Model of an ion on a combination sideband and a blue sideband with a Stark term: which of two sectors lies lower

A doublet (σz = ±1, σ₊ = σ₋† = |↑⟩⟨↓|) couples to untruncated oscillators a and b. In units of a's quantum,
H = a†a + b†b + 0.1σz − 0.25σz a†a + 0.1(abσ₊ + a†b†σ₋) + 0.2(a†σ₊ + aσ₋).
E₁ is the lowest energy among the states that H connects to |0,0,↓⟩ (no quanta in a, none in b), and E₂ the same for |0,1,↓⟩. Enclose E₂ − E₁.

Bounds are rounded outwards (lower ones down, upper ones up), and pivots are rounded down. Gaps come from the printed numbers.

First sector. abσ₊ annihilates |0,0,↓⟩, and a†σ₊ and a†b†σ₋ alternately generate |0,0,↓⟩, |1,0,↑⟩, |2,1,↓⟩, |3,1,↑⟩, |4,2,↓⟩, …. In this chain d(n) = ⟨n|H|n⟩ and β(n) = ⟨n−1|H|n⟩², counting sites from 0.
|2j,j,↓⟩: d(2j) = 2j + j − 0.1 + 0.25(2j) = 3.5j − 0.1, β(2j) = 0.01j(2j).
|2j+1,j,↑⟩: d(2j+1) = (2j+1) + j + 0.1 − 0.25(2j+1) = 2.5j + 0.85, β(2j+1) = 0.04(2j+1).
Thus d = −0.1, 0.85, 3.4, 3.35, 6.9, 5.85, 10.4, 8.35, … and β = 0, 0.04, 0.02, 0.12, 0.08, 0.2, 0.18, 0.28, ….

Second sector. abσ₊ annihilates |0,1,↓⟩, and a†σ₊ and a†b†σ₋ alternately generate |0,1,↓⟩, |1,1,↑⟩, |2,2,↓⟩, |3,2,↑⟩, |4,3,↓⟩, ….
|2j,j+1,↓⟩: d(2j) = 2j + (j+1) − 0.1 + 0.25(2j) = 3.5j + 0.9, β(2j) = 0.01(j+1)(2j).
|2j+1,j+1,↑⟩: d(2j+1) = (2j+1) + (j+1) + 0.1 − 0.25(2j+1) = 2.5j + 1.85, β(2j+1) = 0.04(2j+1).
Thus d = 0.9, 1.85, 4.4, 4.35, 7.9, 6.85, 11.4, 9.35, … and β = 0, 0.04, 0.04, 0.12, 0.12, 0.2, 0.24, 0.28, ….

In the first sector, ψ = (10, −2) has Σψ² = 104 and Σdψ² = −10 + 3.4 = −6.6, and the links subtract 2(20√0.04) ≥ 8, so ⟨H⟩ ≤ (−6.6 − 8)/104 ≤ −0.14. For any weight q > 0, a link can lower the energy by at most qψ(n)² + (β/q)ψ(n−1)², by a completed square. So H ≥ diag R, with R(n) = d(n) − q(n) − β(n+1)/q(n+1) and q(0) = 0. In the second sector, q(2j) = j+1 and q(2j+1) = 2j+1 give, for n ≥ 1,
R(2j) = 3.5j + 0.9 − (j+1) − 0.04 = 2.5j − 0.14,
R(2j+1) = 2.5j + 1.85 − (2j+1) − 0.01(2j+2) = 0.48j + 0.83.
Beyond site 3, R(n) ≥ R(5) = 1.79 ≥ x = 0.858, so there the pivots of H − x, eliminated inwards by p(n) = d(n) − x − β(n+1)/p(n+1), are at least q(n). From q(4) = 3, rounding down:
p(3): 3.492 − 0.12/3 → 3.452
p(2): 3.542 − 0.12/3.452 → 3.507
p(1): 0.992 − 0.04/3.507 → 0.98
p(0): 0.042 − 0.04/0.98 → 0.001
All are positive, so E₂ ≥ 0.858 > −0.14 ≥ E₁.

Conversely, for E₂, ψ = (10, −2) has Σψ² = 104 and Σdψ² = 90 + 7.4 = 97.4, and the links subtract 2(20√0.04) ≥ 8, so ⟨H⟩ ≤ (97.4 − 8)/104 ≤ 0.86. For E₁, q(2j) = 0.8(2j) and q(2j+1) = 0.8(2j+1) give
R(2j) = 3.5j − 0.1 − 0.8(2j) − 0.05 = 1.9j − 0.15,
R(2j+1) = 2.5j + 0.85 − 0.8(2j+1) − 0.0125(j+1) = 0.8875j + 0.0375.
Beyond site 3, R(n) ≥ R(5) = 1.8125 ≥ x = −0.142, and from q(4) = 3.2:
p(3): 3.492 − 0.08/3.2 → 3.467
p(2): 3.542 − 0.12/3.467 → 3.507
p(1): 0.992 − 0.02/3.507 → 0.986
p(0): 0.042 − 0.04/0.986 → 0.001
Hence 0.998 ≤ E₂ − E₁ ≤ 0.86 + 0.142 = 1.002.

With more digits, and the two gaps' sum relative to the splitting of about 1.00:
last site kept | E₁ | E₂ | both gaps/splitting | decided | time
1 | [−0.14089, −0.14038] | [0.85881, 0.85962] | 0.0013 | yes | 8 ms
2 | [−0.1406140, −0.1406107] | [0.8591592, 0.8591645] | 8.6e-6 | yes | 6 ms
3 | [−0.140612915, −0.140612898] | [0.859159970, 0.859160023] | 7.0e-8 | yes | 10 ms
So 0.999772868 ≤ E₂ − E₁ ≤ 0.999772938 from the last row, against 1 without the coupling. The last row's upper states have ⟨a†a⟩ ≈ 0.0397, ⟨b†b⟩ ≈ 6.51e-5 and ⟨σz⟩ ≈ −0.921, against ⟨a†a⟩ ≈ 0.0403, ⟨b†b⟩ ≈ 1.00 and ⟨σz⟩ ≈ −0.920 (uncertified).

With the couplings scaled by λ:
λ | E₂ − E₁
0.25 | [0.9999, 1.0000]
0.5 | [0.9999, 1.0000]
0.75 | [0.9999, 1.0000]
1 | [0.9997, 0.9998]
1.25 | [0.9994, 0.9995]
1.5 | [0.9989, 0.9990]
2 | [0.9971, 0.9972]